Metropolis dynamics of the ferromagnetic Ising chain in a field

Each site of an infinite chain has a spin + or −. A configuration's weight has a factor 2 for each pair of equal neighbours and 6 for each + spin. Each site flips at the rate min(1, new weight/old weight). Bound the generator's gap Δ in equilibrium.

All bounds are rounded outwards (lower ones down, upper ones up), and the certificate's g − Σa is rounded down. The percentage width comes from the printed bounds.

Minus the generator is H = Σhᵢ, where hᵢ flips site i (the dot), and is a projector times the sum g of its two rates:
context | + → − | − → + | g
+·+ | 1/24 | 1 | 25/24
+·− −·+ | 1/6 | 1 | 7/6
−·− | 2/3 | 1 | 5/3

Path coupling gives Δ ≥ κ if a one-site difference between two copies always heals faster, by κ, than it spreads. It spreads to a neighbour at the difference of that neighbour's two flip rates. The worst contexts, one for each net rate:
context | healing rate | spreading rates at offsets −1,1 | net
++·−+ | 7/6 | 1/8, 0 | 25/24
++·++ | 25/24 | 1/8, 1/8 | 19/24
+−·+− | 7/6 | 0, 1/2 | 2/3
++·+− | 25/24 | 1/8, 1/2 | 5/12
−+·+− | 25/24 | 1/2, 1/2 | 1/24
So Δ ≥ 1/24.

On 2 free sites (in parentheses) between fixed ones, the nonzero blocks of H are
+(++,+−,−+,−−)+: [[2,−1,−1,0], [−24,28,0,−4], [−24,0,28,−4], [0,−24,−24,48]]/24, characteristic polynomial x(6x − 7)(72x² − 234x + 157), eigenvalues 0, (39 − √265)/24, 7/6, (39 + √265)/24
+(++,+−,−+,−−)− (and 1 more with this spectrum): [[5,−4,−1,0], [−24,28,0,−4], [−24,0,40,−16], [0,−24,−24,48]]/24, characteristic polynomial x(432x³ − 2178x² + 3273x − 1513), eigenvalues 0, 0.946, 1.35, 2.75
−(++,+−,−+,−−)−: [[2,−1,−1,0], [−6,10,0,−4], [−6,0,10,−4], [0,−6,−6,12]]/6, characteristic polynomial x(3x − 5)(9x² − 36x + 26), eigenvalues 0, (6 − √10)/3, 5/3, (6 + √10)/3

On 3 free sites, the nonzero blocks of H are
+(+++,++−,+−+,+−−,−++,−+−,−−+,−−−)+: [[3,−1,−1,0,−1,0,0,0], [−24,29,0,−4,0,−1,0,0], [−24,0,32,−4,0,0,−4,0], [0,−24,−24,52,0,0,0,−4], [−24,0,0,0,29,−1,−4,0], [0,−24,0,0,−24,64,0,−16], [0,0,−24,0,−24,0,52,−4], [0,0,0,−24,0,−24,−24,72]]/24, eigenvalues 0, 0.902, (81 − √913)/48, 1.23, 1.99, …
+(+++,++−,+−+,+−−,−++,−+−,−−+,−−−)− (and 1 more with this spectrum): [[6,−4,−1,0,−1,0,0,0], [−24,29,0,−4,0,−1,0,0], [−24,0,44,−16,0,0,−4,0], [0,−24,−24,52,0,0,0,−4], [−24,0,0,0,32,−4,−4,0], [0,−24,0,0,−24,64,0,−16], [0,0,−24,0,−24,0,64,−16], [0,0,0,−24,0,−24,−24,72]]/24, eigenvalues 0, 0.888, 1.10, 1.38, 2.05, …
−(+++,++−,+−+,+−−,−++,−+−,−−+,−−−)−: [[9,−4,−1,0,−4,0,0,0], [−24,32,0,−4,0,−4,0,0], [−24,0,56,−16,0,0,−16,0], [0,−24,−24,64,0,0,0,−16], [−24,0,0,0,32,−4,−4,0], [0,−24,0,0,−24,64,0,−16], [0,0,−24,0,−24,0,64,−16], [0,0,0,−24,0,−24,−24,72]]/24, eigenvalues 0, 0.867, (12 − √22)/6, 1.49, 2.29, …

A short certificate, checked exactly, is M = {h₁,h₂} + ΣᵢΣ_P aᵢ(P) g(P) Pᵢ ≥ 0, where h = Σg(P) P, with one projector P for each context:
context | g | a₁, a₂ | g − Σa
+·+ | 25/24 | 0.13, 0.13 | 0.781
+·− | 7/6 | 0.08, 0.3 | 0.786
−·+ | 7/6 | 0.3, 0.08 | 0.786
−·− | 5/3 | 0.45, 0.43 | 0.786
The anticommutators have total weight 1 at distance 1, as in H², and farther terms commute and have products ≥ 0. So the translates of M add up to at most H² − 0.781H, and Δ ≥ 0.781.

The transfer matrix on +, − is [[12,1], [6,2]]. From x² − 14x + 18 = 0 its top eigenvalue is 7 + √31, with left vector (1, 0.09463) and right (1, 0.5678). Unrounded, these give P(++) = 0.9061, P(+−) = 0.0429, P(−+) = 0.0429, P(−−) = 0.0081.

Upper bounds. A test function Σₓe^(ikx)uₓ gives Δ ≤ f/S, its Dirichlet form over its variance, per site. Below, [w] is 1 where the string w occurs and 0 elsewhere. For u = spin at k = 0, f sums probability × rate × |change|² over one direction of each move that contributes: (−→+) 0.050987 × 1 × 4. S is the Fourier sum of the covariances at all distances, and both come from unrounded values. The best few distinct bounds from each length of string, with k the best multiple of π/2 or π/3 for each u:
u | mean | covariance at distance 0, 1, … | k | S | f | Δ ≤
spin | 0.898 | 0.194, 0.0221, 0.00251 | 0 | 0.2433 | 0.2039 | 0.839
[++] | 0.906 | 0.0850, 0.0441, 0.00503 | 0 | 0.185 | 0.158 | 0.855
[+−] | 0.0429 | 0.0410, −0.00184, −0.000209 | 0 | 0.0369 | 0.0373 | 1.02
[+++] | 0.865 | 0.117, 0.0775, 0.0402 | 0 | 0.362 | 0.321 | 0.887
[++−] | 0.0409 | 0.0393, −0.00168, −0.00168 | 0 | 0.0321 | 0.0336 | 1.05
[++++] | 0.826 | 0.144, 0.106, 0.0707, 0.0367 | 0 | 0.5804 | 0.5297 | 0.913
Optimizing u on 2, 3, 4, 7, 9 sites (2, 4, 8, 64, 256 parameters, 0.5 s) gives Δ ≤ 0.83300, 0.832181, 0.832152, 0.832151, 0.832151 at k = 0.

Lower bounds. Let εₘ be the least nonzero level of m consecutive terms with the worst fixed boundary. Terms more than 1 apart commute, so their products are ≥ 0, and ‖h‖ ≤ 5/3. Squaring the block and adding its translates, as Knabe did, then gives Δ ≥ (mεₘ − 5/3)/(m − 1). Gosset and Mozgunov's weights j(m + 1 − j) on the terms give (75/77)(ε₈ − 1/9) at m = 8. More flexibly, a semidefinite program makes Σᵢⱼhᵢhⱼ/(m − |i − j|) − γΣhᵢ/m + Y⊗1 − 1⊗Y ≥ 0 on the block, where Y acts on the excited states of m − 1 terms, within each class of strings that they connect. Over all translates Y cancels and only distant products are missing, so H² ≥ γH and Δ ≥ γ.
m | largest matrix | εₘ ≥ | that boundary | Knabe | Gosset–Mozgunov | unknowns in Y | γ | seconds
2 | 4 | 0.9459 | −…− | 0.225 | 0.225 | 4 | 0.786 | 0.02
3 | 8 | 0.8672 | −…− | 0.467 | 0.51 | 24 | 0.8294 | 0.03
4 | 16 | 0.8500 | −…− | 26/45 | 0.615 | 112 | 0.83204 | 0.04
5 | 32 | 0.8439 | −…− | 0.638 | 0.662 | 480 | 0.832143 | 0.1
6 | 64 | 0.8408 | −…− | 0.675 | 0.686 | – | not run | <0.01
7 | 128 | 0.8389 | −…− | 0.700 | 0.700 | – | not run | 0.03
8 | 256 | 0.8377 | −…− | 0.719 | 0.707 | – | not run | 0.1

What mattered at m = 5. Each version of that inequality is limited by a worst block state (uncertified), whose products at distance 0, 1, … add up to about the best γ, in units of its energy. With Y = 0 it has 8, 26, 32, 26, 8% of its energy on successive terms, whereas Y forces equal shares.
version | % of its energy in the leading contexts | products by distance | γ
Y = 0 | +·+: 53, +·−: 22, −·+: 22, −·−: 3 | 1.116, −0.342, 0.003, 0.0001, ≈0 | 0.777
no products beyond distance 1 | +·+: 63, +·−: 17, −·+: 17, −·−: 3 | 1.102, −0.296 | 0.805
full | +·+: 78.0, +·−: 10.5, −·+: 10.5, −·−: 1.0 | 1.074, −0.244, 0.002, 0.0001, ≈0 | 0.832143

So 0.832143 ≤ Δ ≤ 0.832151, a width of under 0.001% of the upper bound.